The one-dimensional exponential model of [H–Li–H]⁺

Four electrons on a continuous line repel by w(r) = exp(−r/2), in atomic units. Fixed nuclei of charges 1, 3 and 1 at x = −2.25, 0.25 and 2.25 attract each with v(x) = −exp(−|x + 2.25|/2) − 3 exp(−|x − 0.25|/2) − exp(−|x − 2.25|/2). E is the lowest singlet, and E′ the lowest triplet. Nuclear repulsion is not included.

Bounds, including those on v and orbital energies, are rounded outwards (lower ones down, upper ones up). Gaps come from the printed numbers.

Cutting the line at ±11 with Neumann conditions can only lower E, and v ≥ −0.028 outside. With one, two, three or four electrons out there, their repulsion dropped and the rest bounded as below, the energy is at least −5.938 − 0.028 = −5.966, −4.868 − 2 × 0.028 = −4.924, −2.769 − 3 × 0.028 = −2.853 or −4 × 0.028 = −0.112. So a lower bound for |x| < 11 holds on the whole line, up to −5.966.

At the nuclei, v(−2.25) = −1 − 3 exp(−1.25) − exp(−2.25) = −1.965, v(0.25) = −exp(−1.25) − 3 − exp(−1) = −3.654 and v(2.25) = −exp(−2.25) − 3 exp(−1) − 1 = −2.209. Inside the cuts, orbitals 1 to 5 have energies of at least −2.769, −1.903, −1.459, −0.957, −0.575. Dropping w gives E ≥ −2 × 2.769 − 2 × 1.903 = −9.344.

A preliminary trial state gives E ≤ −6.62. Bazley's inequality w ≥ P[P(w + c)⁻¹P]⁻¹P − c holds for any projection P and shift c > 0. If P keeps the orbital products with energy under the cutoff −6.62 + 6c, all others stay at or above −6.62, and a finite matrix gives the bound. Projected singly, the pairs in the orbitals (1,1,2,2), even or odd under exchange, would trade means for harmonic means:
pair | number | ⟨w⟩ | 1/⟨1/(w + 0.1)⟩ − 0.1
(1,1) even | 1 | 0.692 | 0.635
(1,2) odd | 3 | 0.508 − 0.089 ≈ 0.419 | 0.367
(1,2) even | 1 | 0.508 + 0.089 ≈ 0.597 | 0.516
(2,2) even | 1 | 0.480 | 0.346
First order is about −9.344 + 0.692 + 3 × 0.419 + 0.597 + 0.480 ≈ −6.318. The cutoff −6.02 keeps 71 singlets and gives −6.648. The best trial state's main configurations in the first eight orbitals have these uncertified weights.
orbitals | energy | in that matrix's lowest state | in the best trial state
(1,1,2,2) | −2 × 2.769 − 2 × 1.903 = −9.344 | 0.6604 | 0.6531
(1,1,2,4) | −2 × 2.769 − 1.903 − 0.957 = −8.398 | 0.2020 | 0.2045
(1,1,3,3) | −2 × 2.769 − 2 × 1.459 = −8.456 | 0.0660 | 0.0655
(1,2,2,3) | −2.769 − 2 × 1.903 − 1.459 = −8.034 | 0.0318 | 0.0345
(1,1,2,3) | −2 × 2.769 − 1.903 − 1.459 = −8.900 | 0.0196 | 0.0196
(1,1,4,4) | −2 × 2.769 − 2 × 0.957 = −7.452 | 0.0069 | 0.0073
(1,1,3,5) | −2 × 2.769 − 1.459 − 0.575 = −7.572 | 0.0061 | 0.0062
all others | – | 0.0072 | 0.0093

Rayleigh–Ritz with walls at ±11 gives upper bounds, and gaps are relative to w's effect, 2.72.
c | cutoff | Neumann states | lower | upper | gap | time
0.1 | −6.02 | 71 | −6.648 | −6.623 | 0.92% | 0.14 s
0.3 | −4.82 | 230 | −6.6352 | −6.6266 | 0.32% | 0.23 s
0.7 | −2.42 | 1341 | −6.6300 | −6.6273 | 0.099% | 1.8 s
So −6.6300 ≤ E ≤ −6.6273. Removing electrons in turn (the least spin is lowest, by Lieb–Mattis) leaves [H–Li–H]²⁺ in [−5.9367, −5.9352], costing 0.6906 to 0.6948, then [H–Li–H]³⁺ in [−4.86764, −4.86761], costing 1.06756 to 1.06909, then [H–Li–H]⁴⁺ in [−2.76879, −2.76878], costing 2.09882 to 2.09886.

The same method encloses the other state.
state | bound without w (inside the cuts) | main orbitals and weight | lower | upper | minus E
lowest triplet | −8.900 | (1,1,2,3), 74% | −6.5027 | −6.4983 | [0.1246, 0.1317]

Moving the three nuclei gives:
spacings | nuclear repulsion | that plus E | E′ − E (≥ 0 by Lieb–Mattis)
1.5, 1 | 3w(1) + 3w(1.5) + w(2.5) = 3.5232 | [−4.1063, −4.1003] | [0.3130, 0.3244]
2, 1.5 | 3w(1.5) + 3w(2) + w(3.5) = 2.6945 | [−4.4250, −4.4198] | [0.2228, 0.2329]
2.5, 2 | 3w(2) + 3w(2.5) + w(4.5) = 2.06855 | [−4.5615, −4.5587] | [0.1246, 0.1317]
3, 2.5 | 3w(2.5) + 3w(3) + w(5.5) = 1.5928 | [−4.6236, −4.6156] | [0.0497, 0.0662]
4, 3.5 | 3w(3.5) + 3w(4) + w(7.5) = 0.9508 | [−4.6610, −4.6526] | [0, 0.0153]
The total falls at each step outwards.